A wire with four sharp bends

A hard-walled strip of width 1 has mitred corners. Its centre line comes from infinity, turns 60° left at A, runs 1.5, turns 60° left at B, runs 1.5, turns 75° right at C, runs 1, turns 45° right at D, and goes on for ever. Bound the eigenvalues λₙ of −∇² below the continuum's edge π².

Bounds are rounded outwards (lower ones down, upper ones up). Gaps and binding energies come from the printed numbers.

Let the two leads start 1/4 beyond the first and last inner corners. Cut each lead off. A hard wall at the cut raises the levels. A Robin wall with the coefficient κ = √(t − ε), where t is that lead's threshold, can only lower any level that lies below the energy ε. With ε at the edge, finite elements (Lehmann–Goerisch from below, Ritz from above) bracket the count:

lead kept, in widths | Robin levels ≥ | hard levels ≤ | count | time
0 | 9.064, 9.571, 11.10 | 9.533, 10.91 | 1 to 2 | 0.5 s
1/2 | 9.168, 9.656, 10.71 | 9.373, 10.35 | 1 to 2 | 0.5 s
3/2 | 9.236, 9.722, 10.29 | 9.279, 9.962 | 1 to 2 | 0.2 s

Putting ε at each level gives the lower bounds below, and trial tails that decay at the rate κ give the upper ones. Binding is the edge minus the upper bound.

n | κ | lower | upper | binding/edge | gap/binding
1 | 0.7826 | 9.25664 | 9.25676 | 6.21% | 0.020%
2 | 0.2921 | 9.78404 | 9.78418 | 0.87% | 0.16%

So exactly two levels lie below the edge, and the hard walls miss one. By the same method, a lone bend has its lowest level in [9.8208, 9.8210] at 45°, [9.7195, 9.7199] at 60° and [9.5159, 9.5166] at 75°. So by the upper bounds λ₁ binds 1.74 times as strongly as the sharpest bend alone. The table gives the trial probabilities (uncertified).

n | AB | BC | CD | both ends
1 | 18.0% | 39.0% | 25.5% | 17.5%
2 | 20.3% | 3.2% | 8.6% | 67.9%